Energy bounds for the spin-½ Ising–Heisenberg chain with Fibonacci bonds

An infinite chain has spins Sₙ of length ½ (ħ = 1). A bond of type A adds SᶻₙSᶻₙ₊₁ to H, and one of type B adds 0.25 Sₙ·Sₙ₊₁. The letters are those of the infinite word that A → AB, B → A generates. Bound the ground-state energy per site, e.

Bounds are rounded outwards (lower ones down, upper ones up). Gaps come from the printed bounds.

The word begins ABAABABAABAABABAABABAABA. The letter counts transform by [[1, 1], [1, 0]], with leading eigenvalue (1 + √5)/2, so A and B have frequencies (−1 + √5)/2 and (3 − √5)/2. Counting longer words in the substituted ones gives theirs likewise. Share each term equally among the windows of three spins that hold it. H is the sum of the windows' operators, so e is at least the mean of their lowest levels.

bonds | frequency | operator | lowest level
AA | −2 + √5 | 0.5 Sᶻ₁Sᶻ₂ + 0.5 Sᶻ₂Sᶻ₃ | −0.25
AB | (3 − √5)/2 | 0.5 Sᶻ₁Sᶻ₂ + 0.125 S₂·S₃ | −(1 + 2√5)/32 ≈ −0.1710
BA | (3 − √5)/2 | 0.125 S₁·S₂ + 0.5 Sᶻ₂Sᶻ₃ | −(1 + 2√5)/32 ≈ −0.1710

So e ≥ −0.1897.

On four spins equal shares give −0.1901. Shares may depend on the word, if they still add up along the chain. These optimized and rounded ones do better:

bonds | frequency | operator | lowest level
AAB | −2 + √5 | Sᶻ₂Sᶻ₃ + 0.15 S₃·S₄ | −(3 + 2√109)/80 ≈ −0.2985
ABA | (3 − √5)/2 | 0 | 0
BAA | −2 + √5 | 0.1 S₁·S₂ + Sᶻ₂Sᶻ₃ | −(1 + 2√26)/40 ≈ −0.2800
BAB | (7 − 3√5)/2 | 0.1 S₁·S₂ + Sᶻ₂Sᶻ₃ + 0.15 S₃·S₄ | −(1 + 2√5)/16 ≈ −0.3420

So e ≥ −0.1865.

On five spins equal shares give −0.1872. These optimized and rounded ones do better:

bonds | frequency | operator | lowest level
AABA | −2 + √5 | 0.48 Sᶻ₂Sᶻ₃ + 0.08 S₃·S₄ + 0.1 Sᶻ₄Sᶻ₅ | −(4 + √905)/200 ≈ −0.1704
ABAA | −2 + √5 | 0.1 Sᶻ₁Sᶻ₂ + 0.06 S₂·S₃ + 0.48 Sᶻ₃Sᶻ₄ | −(3 + √877)/200 ≈ −0.1631
ABAB | (7 − 3√5)/2 | 0.1 Sᶻ₁Sᶻ₂ + 0.06 S₂·S₃ + 0.4 Sᶻ₃Sᶻ₄ + 0.05 S₄·S₅ | −0.1599
BAAB | −2 + √5 | 0.06 S₁·S₂ + 0.42 Sᶻ₂Sᶻ₃ + 0.42 Sᶻ₃Sᶻ₄ + 0.05 S₄·S₅ | −0.2446
BABA | (7 − 3√5)/2 | 0.06 S₁·S₂ + 0.4 Sᶻ₂Sᶻ₃ + 0.08 S₃·S₄ + 0.1 Sᶻ₄Sᶻ₅ | −0.1724

So e ≥ −0.1850.

From above, cut the chain into blocks in symmetrized ground states, so that cut bonds average to zero. For example, open blocks have ground energies −0.250 for A, −0.188 for B, −0.592 for AAB, −0.578 for ABA and −0.479 for BAB. Optimized cuts give e ≤ −0.113 for blocks of up to 2 spins, −0.154 for 4, −0.169 for 6, −0.1743 for 8, −0.1750 for 10, −0.1768 for 12 and −0.1783 for 14. With up to six, the main blocks are ABAA (36.5% of the spins), AABA (36.4%) and AABAA (27.0%), which as rounded add up to 99.9%. After 15 substitutions A and B become blocks of 1597 and 987 spins that tile the chain with the frequencies of A and B. On them, matrix-product states of bond dimension 16 have energies of at most −294.287 and −181.693, so the mean energy over the mean length gives e ≤ −0.18422.

In the optimized lower bounds below, each window may pass to the next any operator on their common spins, which can beat the shares printed above. A gap is the distance to −0.18422, as a fraction of |e| ≈ 0.18422.

spins | words | equal shares | gap | optimized | gap | time
3 | 3 | −0.1897 | 3.0% | −0.1897 | 3.0% | 0.09 s
4 | 4 | −0.1901 | 3.2% | −0.1864 | 1.2% | 0.2 s
5 | 5 | −0.1872 | 1.6% | −0.18484 | 0.34% | 0.3 s
6 | 6 | −0.1866 | 1.3% | −0.18433 | 0.060% | 0.8 s
7 | 7 | −0.1862 | 1.1% | −0.18433 | 0.060% | 6 s

Hence −0.18433 ≤ e ≤ −0.18422. The lower bound comes from the optimized windows of six spins in this table, by a separate certificate that is not printed.